Choosing moments to bound the energy of a C₂₀H₁₄ non-Kekulé diradical with four hexagons in the Pariser–Parr–Pople model

The molecule is C₂₀H₁₄, with the SMILES [CH2]c1cc2ccccc2c2c1c([CH2])cc1ccccc12. Its 20 carbons, numbered in that order, have one π orbital each, and the 23 bonds are 1–2–…–13, 14–15–…–20, 2–11, 4–9, 10–20, 12–14 and 15–20. The Hamiltonian is H = −t Σ hᵢⱼ + U Σ nᵢ↑nᵢ↓ + Σ Vᵢⱼ(nᵢ − 1)(nⱼ − 1), where hᵢⱼ = Σσ (c†ᵢσ cⱼσ + h.c.) hops along a bond. Here t = 2.4 eV and U = 11.13 eV. The geometry is idealized as flat, with bonds of 1.4 Å, regular rings and radial bonds from the rings. The last sum has each pair of atoms once. At r Å apart, Vᵢⱼ is the Mataga–Nishimoto form U/(1 + Ur/14.4) rounded to 0.01 eV, which at the shortest distances gives 5.35 eV at 1.40 Å, 3.87 eV at 2.425 Å and 3.52 eV at 2.80 Å.

E₀ is the lowest energy of this finite lattice model with 20 π electrons. Which of eight families of constraints raise a lower bound on it most cheaply?

Bounds are rounded outwards (lower ones down, upper ones up). Unless stated otherwise, gaps and percentages come from the printed numbers.

The Hückel levels are ±6.121, ±5.158, ±4.565, ±3.704, ±3.507, ±2.821, ±2.400 (twice), ±1.440 and 0 (twice) eV, so 20 free electrons leave an open shell, with two in the two orbitals at 0 eV, at a total of −64.23 eV. With the interaction, the best determinant found, with Sᶻ = 1, gives E₀ ≤ −36.246 eV, and a matrix-product state of bond dimension 200 gives E₀ ≤ −39.874 eV. Their difference, 3.628 eV, serves as the correlation energy.

A ground state makes the matrix ⟨A†B⟩ positive semidefinite for A, B in any list of operators, and has ⟨A†(Σnᵢ − 20)⟩ = 0, so the least ⟨H⟩ under these conditions is a lower bound. The first list has 1, cᵢσ, nᵢ, nᵢ↑nᵢ↓, cᵢ↑cᵢ↓, the spins Sᵢ and their adjoints. Averaging over spin rotations, particle–hole conjugation and the twofold symmetry of H leaves 461 unknown moments, and the bound is −64.233 eV, which up to rounding is no better than dropping the interaction. No state has the optimal moments found. They make atom 2 empty, single and double with probabilities p₀ = 0.000, p₁ = 1.000 and p₂ = 0.000, for which Cauchy–Schwarz limits √(⟨h₁₂⟩² + ⟨h₂₃⟩² + ⟨h₂,₁₁⟩²) to √(8p₁)(√p₀ + √p₂) = 0.00, yet they have √(1.334² + 1.100² + 0.883²) = 1.94.

At atom 2 the equations of motion are
  [c₂↑, H] = −2.4c₁↑ − 2.4c₃↑ − 2.4c₁₁↑ + 11.13n₂↓c₂↑ + φc₂↑,
  [n₂↓c₂↑, H] = 11.13n₂↓c₂↑ + φn₂↓c₂↑ − 2.4(n₂↓c₁↑ − S⁻₂c₁↓ + c†₁↓c₂↑c₂↓) − 2.4(n₂↓c₃↑ − S⁻₂c₃↓ + c†₃↓c₂↑c₂↓) − 2.4(n₂↓c₁₁↑ − S⁻₂c₁₁↓ + c†₁₁↓c₂↑c₂↓),
where φ = 5.35(n₁ − 1) + 5.35(n₃ − 1) + 5.35(n₁₁ − 1) + 3.87(n₄ − 1) + … is the potential of the other atoms.
They suggest some of these eight candidates, each taken together with adjoints, spin-rotated images and i ↔ j:
- Hubbard operators: nᵢ↓cᵢ↑ on the 20 atoms
- bond hops: c†ᵢσ cⱼσ′ on the 23 bonds
- bond pairs: cᵢσ cⱼσ′ on the 23 bonds
- spin-dressed electrons: Sᶻᵢcⱼ↑ + S⁻ᵢcⱼ↓ on the 23 bonds
- charge-dressed electrons: nᵢcⱼ↑ on the 23 bonds
- exchange operators: Sᵢ·Sⱼ on the 23 bonds
- spin twists: Sᵢ×Sⱼ on the 23 bonds
- three-site density matrices: ρ ⪰ 0 on the 34 connected triples

Each round tries every candidate left. The table gives the share of the remaining gap that it closes, and in brackets the moments that it adds. Of those that close at least 2% and a third of the round's largest share, the best per added moment is kept. A row ends when its family is kept, and too large means over 3500 moments. We stop after five rounds. Figures for sets whose bounds aren't printed use unrounded values.

candidate | round 1 | round 2 | round 3 | round 4 | round 5
Hubbard operators | 69% (141)
bond hops | 76% (717) | 42% (717) | 20% (699)
bond pairs | 34% (264) | 0% (264) | 0% (246) | 1% (228) | 6% (228)
spin-dressed electrons | 0% (456) | 19% (651) | 30% (1089) | 40% (1071)
charge-dressed electrons | 45% (456) | 41% (651)
exchange operators | 0% (339) | 0% (339) | 0% (339) | 0.3% (592) | too large
spin twists | 0% (132) | 0% (132) | 0% (132) | 1% (385) | 1% (351)
three-site density matrices | 54% (634) | 22% (588) | 5% (502) | 9% (432) | 15% (364)

round | added | moments | largest block | seconds for the kept set | E₀ ≥ | gap/correlation energy
1 | Hubbard operators | 602 | 22 | 0.5 | −47.371 | 207%
2 | charge-dressed electrons | 1253 | 46 | 1.7 | −44.311 | 122%
3 | bond hops | 1952 | 46 | 6.6 | −43.409 | 97%
4 | spin-dressed electrons | 3023 | 70 | 20 | −42.012 | 59%
5 | three-site density matrices | 3387 | 70 | 26 | −41.701 | 50%

The spin-dressed electrons work together with the Hubbard operators: they raise the bound by under 0.001 eV in round 1, but by 1.428 eV in round 2. Once the Hubbard operators are in, the gain from bond hops falls from 18.430 eV to 3.131 eV. Leaving one family out of the final set multiplies its gap by 1.46 (Hubbard operators), 1.21 (charge-dressed electrons), 1.53 (bond hops), 1.77 (spin-dressed electrons) and 1.17 (three-site density matrices).

Here are some uncertified moments of the optima found, beside the symmetry-averaged trial state's. Spin correlations are left out where the energy needn't fix them yet.

moment | round 1 | round 2 | round 5 | trial state
⟨n₁↑n₁↓⟩ | 0.070 | 0.075 | 0.084 | 0.084
⟨n₂↑n₂↓⟩ | 0.172 | 0.174 | 0.168 | 0.176
⟨n₃↑n₃↓⟩ | 0.120 | 0.120 | 0.133 | 0.142
⟨n₄↑n₄↓⟩ | 0.176 | 0.170 | 0.172 | 0.183
⟨n₅↑n₅↓⟩ | 0.142 | 0.139 | 0.146 | 0.158
⟨n₆↑n₆↓⟩ | 0.156 | 0.147 | 0.151 | 0.163
⟨n₇↑n₇↓⟩ | 0.153 | 0.145 | 0.151 | 0.162
⟨h₁₂⟩ | 1.210 | 1.219 | 1.121 | 1.097
⟨h₂₃⟩ | 1.058 | 1.034 | 1.039 | 1.089
⟨h₂,₁₁⟩ | 0.898 | 0.876 | 0.881 | 0.828
⟨h₃₄⟩ | 1.088 | 1.081 | 1.045 | 0.981
⟨h₄₅⟩ | 1.056 | 1.040 | 1.022 | 1.017
⟨h₄₉⟩ | 0.990 | 0.956 | 0.976 | 1.029
⟨h₅₆⟩ | 1.292 | 1.269 | 1.271 | 1.310
⟨S₁·S₂⟩ | – | – | −0.278 | −0.261
⟨S₂·S₃⟩ | – | – | −0.219 | −0.229
⟨S₂·S₁₁⟩ | – | – | −0.152 | −0.123
⟨S₃·S₄⟩ | – | – | −0.220 | −0.180
⟨S₄·S₅⟩ | – | – | −0.199 | −0.183
⟨S₄·S₉⟩ | – | – | −0.166 | −0.178

With the multipliers checked in interval arithmetic, the families kept give −41.701 ≤ E₀ ≤ −39.874 eV. For the plain Hubbard model on the same graph, in units of t, here is the bracket with the first list and Hubbard operators, and the share of it that one more family closes.

model | Hubbard, U = 1t | Hubbard, U = 2t | Hubbard, U = 4t
E₀ ≤ | −22.239 | −18.384 | −12.657
E₀ ≥ | −22.708 | −19.467 | −14.813
bond hops | 0% | 0% | <0.1%
bond pairs | 0% | 0% | 0%
spin-dressed electrons | 53% | 55% | 51%
charge-dressed electrons | 14% | 18% | 19%
exchange operators | 0% | 0% | 0%
spin twists | 0% | 0% | 0%
three-site density matrices | 6% | 9% | 14%